Bounds on the lowest ²Σ⁺ and ⁴Σ⁺ levels of LiHe₂⁴⁺ (line with spacings R and 3R/2, R = 1 bohr)

Three electrons move in the continuum around fixed nuclei: He(1), Li and He(2) lie on a line in that order, with spacings R and 3R/2, where R = 1. In atomic units Ĥ = h₁ + h₂ + h₃ + 1/r₁₂ + 1/r₁₃ + 1/r₂₃, with h = −∇²/2 − 2/r_He(1) − 3/r_Li − 2/r_He(2). Energies omit the nuclear repulsion, 6/1 + 6/1.5 + 4/2.5 = 11.6. The point group is C∞v, of whose rotations about the z axis only multiples of 45° are used to sort the states. In each of the sectors ²Σ⁺ (totally symmetric) and ⁴Σ⁺, the levels are E₀ ≤ E₁ ≤ …, with each multiplet counted once. Enclose E₀.

Bounds are rounded outwards (lower ones and ρ down, upper ones up). Percentage gaps come from the printed numbers.

The simplest bound unites the centres. With the hydrogen-like g_A = −∇²/2 − 7/r_A, h = (2/7)g_He(1) + (3/7)g_Li + (2/7)g_He(2), so dropping the repulsion and filling each g's shells gives at least −55.125 for doublets (1s² 2s) and −36.75 for quartets (1s 2s 2p). The states of h below −1.11 are counted by the eigenvalues above 1 of its Birman–Schwinger kernel. Expanding that in 1950 Sturmians, with a bound on the rest, shows that eigenvalue number 32 is at most 0.975, so there are only 31: 11×σ + 6×π + 3×δ + φ. Gaussian orbitals |i⟩ approximate those, and 2×π + 2×σ more allow for correlation. Bounds on their residuals prove h ≥ Σ eᵢ|i⟩⟨i| − 1.11(1 − P), where P projects on all 37. These are the main ones used below, with their radius about the centre of charge, their mean inverse distance from each kind of centre (which shows where they sit) and their e:

orbital | √⟨r²⟩ | ⟨1/r_He(1)⟩ | ⟨1/r_Li⟩ | ⟨1/r_He(2)⟩ | e
1σ | 0.630 | 1.14 | 2.92 | 0.64 | −7.909
2σ | 1.25 | 1.65 | 1.06 | 0.93 | −5.187
3σ | 1.44 | 0.97 | 1.03 | 1.61 | −4.567
1π | 1.30 | 0.78 | 1.01 | 0.57 | −3.622
4σ | 1.7 | 0.63 | 0.84 | 0.71 | −2.921
5σ | 2.2 | 0.62 | 0.67 | 0.62 | −2.347
1δ | 2.1 | 0.51 | 0.58 | 0.45 | −2.129
1φ | 3.1 | 0.35 | 0.37 | 0.33 | −1.362

Without repulsion a configuration has its bare energy, the sum of its e. Bazley's projection restores part of the repulsion: by Cauchy–Schwarz, 1/r₁₂ is at least the operator that is (Q r₁₂ Q)⁻¹ on a set Q of orbital pairs and 0 elsewhere. One use of it is to split Ĥ into pairs, as half the sum of hᵢ + hⱼ + 2/rᵢⱼ. Each term is then above −11.575 (³Σ⁺) as a triplet and −12.892 (¹Σ⁺) as a singlet. That gives (3/4)(−11.575 − 12.892) ≥ −18.351 for doublets, which have on average 3/2 pairs of each kind, and (3/2)(−11.575) ≥ −17.363 for quartets, whose three pairs are all triplets. With the three projected repulsions kept together, a state with an electron outside P is only known to lie above the other two electrons' bound plus that electron's −1.11. That is a ceiling on the bounds, at −14.274 − 1.11 = −15.384 for doublets and −12.302 − 1.11 = −13.412 for quartets. With all pairs in Q, the sectors with the lowest bounds are:

sector | lowest configuration | bare | configurations | E₀ ≥
²Σ⁺ | (1σ)² 2σ | −7.909 − 7.909 − 5.187 = −21.005 | 1933 | −17.897
²Π | (1σ)² 1π | −7.909 − 7.909 − 3.622 = −19.440 | 2816 | −16.344
²Δ | (1σ)² 1δ | −7.909 − 7.909 − 2.129 = −17.947 | 2081 | −15.431
²Φ | (1σ)² 1φ | −7.909 − 7.909 − 1.362 = −17.180 | 1402 | ceiling
⁴Σ⁺ | 1σ 2σ 3σ | −7.909 − 5.187 − 4.567 = −17.663 | 797 | −15.689
⁴Π | 1σ 2σ 1π | −7.909 − 5.187 − 3.622 = −16.718 | 1313 | −14.537
⁴Δ | 1σ 2σ 1δ | −7.909 − 5.187 − 2.129 = −15.225 | 955 | −13.501
⁴Σ⁻ | 1σ (1π)² | −7.909 − 3.622 − 3.622 = −15.153 | 667 | ceiling
⁴Φ | 1σ 2σ 1φ | −7.909 − 5.187 − 1.362 = −14.458 | 634 | ceiling

The next bare energies in ²Σ⁺ are (1σ)² 3σ at −20.385, (1σ)² 4σ at −18.739 and 1σ (2σ)² at −18.283. The next bare energies in ⁴Σ⁺ are 1σ 2σ 4σ at −16.017, 1σ 2σ 5σ at −15.443 and 1σ 3σ 4σ at −15.397. With Q limited to pairs of the lowest orbitals (35 s in all), the ceiling and the first two levels' bounds are:

orbitals | ²Σ⁺ ceiling | E₀ ≥ | E₁ ≥ | ⁴Σ⁺ ceiling | E₀ ≥ | E₁ ≥
2 | −15.571 | −19.029 | −18.102 | −13.587 | −16.928 | −15.399
3 | −15.526 | −18.097 | −17.539 | −13.455 | −15.797 | −15.267
5 | −15.517 | −18.089 | −17.531 | −13.455 | −15.797 | −15.267
8 | −15.494 | −18.058 | −17.504 | −13.449 | −15.786 | −14.687
12 | −15.482 | −18.018 | −17.461 | −13.432 | −15.740 | −14.242
18 | −15.473 | −18.007 | −17.444 | −13.430 | −15.732 | −14.127
31 | −15.465 | −17.991 | −17.426 | −13.425 | −15.719 | −14.119
34 | −15.426 | −17.947 | −17.376 | −13.420 | −15.708 | −14.105
37 | −15.384 | −17.897 | −17.307 | −13.412 | −15.689 | −14.091

For a normalized ψ of K symmetrized correlated Gaussians, λ = ⟨Ĥ⟩ is an upper bound and r = (Ĥ − λ)ψ is the residual. If λ < ρ ≤ E₁, then (Ĥ − E₀)(Ĥ − ρ) ≥ 0, which gives Temple's E₀ ≥ λ − ‖r‖²/(ρ − λ). Even with half its kinetic energy, h is certified to stay above −13.4. So with T the electrons' kinetic energy and any s > 0, Ĥ + c ≥ (T + s)/2 for c = 40.2 + s/2. Dividing the product by Ĥ + c discounts the residual's short wavelengths, and gives the weighted bound E₀ ≥ λ − μ(ρ + c)/(ρ − λ) for a certified μ ≥ 2⟨r|(T + s)⁻¹|r⟩. Both norms are rounded up far enough to cover the rounding of λ.

²Σ⁺ has ρ = −17.307, s = 10 and c = 45.2:

K | λ | ‖r‖² | μ | Temple's bound | weighted bound | seconds
4 | −17.318 | 39.0 | 0.480 | −3562.8 | −1234.468 | 0.3
8 | −17.514 | 30.2 | 0.281 | −163.5 | −55.379 | 0.7
16 | −17.632 | 23.0 | 0.140 | −88.5 | −29.648 | 1.3
32 | −17.694 | 14.4 | 0.0585 | −55.0 | −21.911 | 3.3
64 | −17.718 | 9.73 | 0.0194 | −41.4 | −19.035 | 11
128 | −17.725 | 4.86 | 0.00500 | −29.4 | −18.059 | 39
256 | −17.7278 | 2.76 | 0.00109 | −24.29 | −17.8001 | 160

In the last row ρ − λ = 0.4208, so the weighted bound subtracts 0.00109·27.893/0.4208 ≤ 0.0723.

⁴Σ⁺ has ρ = −14.091, s = 10 and c = 45.2:

K | λ | ‖r‖² | μ | Temple's bound | weighted bound | seconds
4 | −15.300 | 37.0 | 0.464 | −46.0 | −27.240 | 0.3
8 | −15.472 | 24.5 | 0.194 | −33.3 | −19.843 | 0.6
16 | −15.567 | 15.8 | 0.0812 | −26.3 | −17.279 | 1.4
32 | −15.610 | 11.3 | 0.0265 | −23.05 | −16.153 | 3.5
64 | −15.621 | 5.98 | 0.00799 | −19.53 | −15.784 | 11
128 | −15.6249 | 3.34 | 0.00183 | −17.81 | −15.6621 | 40
256 | −15.62562 | 1.75 | 0.000385 | −16.77 | −15.63343 | 150

In the last row ρ − λ = 1.53462, so the weighted bound subtracts 0.000385·31.109/1.53462 ≤ 0.00781.

Here are the lower bounds together. In brackets is each one's gap to the best upper bound, relative to the ionization energy (the ion's ground energy, from a separate trial function, less this level's upper bound: −14.134 + 17.727 = 3.593 for ²Σ⁺) and the mean electron repulsion (1.967 for ⁴Σ⁺).

method | ²Σ⁺ | ⁴Σ⁺
united centres | −55.125 (1041%) | −36.75 (1074%)
bare | −21.005 (91%) | −17.663 (104%)
pairs | −18.351 (17%) | −17.363 (88%)
Bazley, 37 orbitals | −17.897 (4.7%) | −15.689 (3.2%)
Temple | −24.29 (183%) | −16.77 (58%)
weighted | −17.8001 (2.0%) | −15.63343 (0.40%)
E₀ ∈ | [−17.8001, −17.7278] | [−15.63343, −15.62562]

⁴Σ⁺ − ²Σ⁺ is in [2.09437, 2.17448], and the first row whose bound on ⁴Σ⁺ proves that order is "bare". Adding 11.6 for the centres puts ²Σ⁺ above −6.201, at least 3.021 above separated ground-state Li⁺ + He⁺ + He²⁺ (at most −(3 − 5/16)² − 2 ≤ −9.222, by a screened 1s² trial function). Adding 11.6 for the centres puts ⁴Σ⁺ above −4.034, at least 4.466 above separated ground-state Li²⁺ + He⁺ + He⁺ (−9/2 − 2 − 2 = −8.5). The lowest doublet is ²Σ⁺, as the same methods give ²Π ≥ −16.344, ²Δ ≥ −15.431 and at least −15.384 in every other sector. The lowest quartet is ⁴Σ⁺, as the same methods give ⁴Π ≥ −14.537, ⁴Δ ≥ −13.501 and at least −13.412 in every other sector. The last trial functions have these means, which are not bounds (Σ runs over the electrons or their pairs, and equivalent centres are averaged):

state | kinetic energy | r₁₂ | Σ1/rᵢⱼ | Σ1/r_He(1) | Σ1/r_Li | Σ1/r_He(2)
²Σ⁺ | 9.570 | 1.43 | 2.883 | 3.278 | 5.900 | 2.962
⁴Σ⁺ | 10.639 | 1.84 | 1.967 | 3.670 | 4.837 | 3.190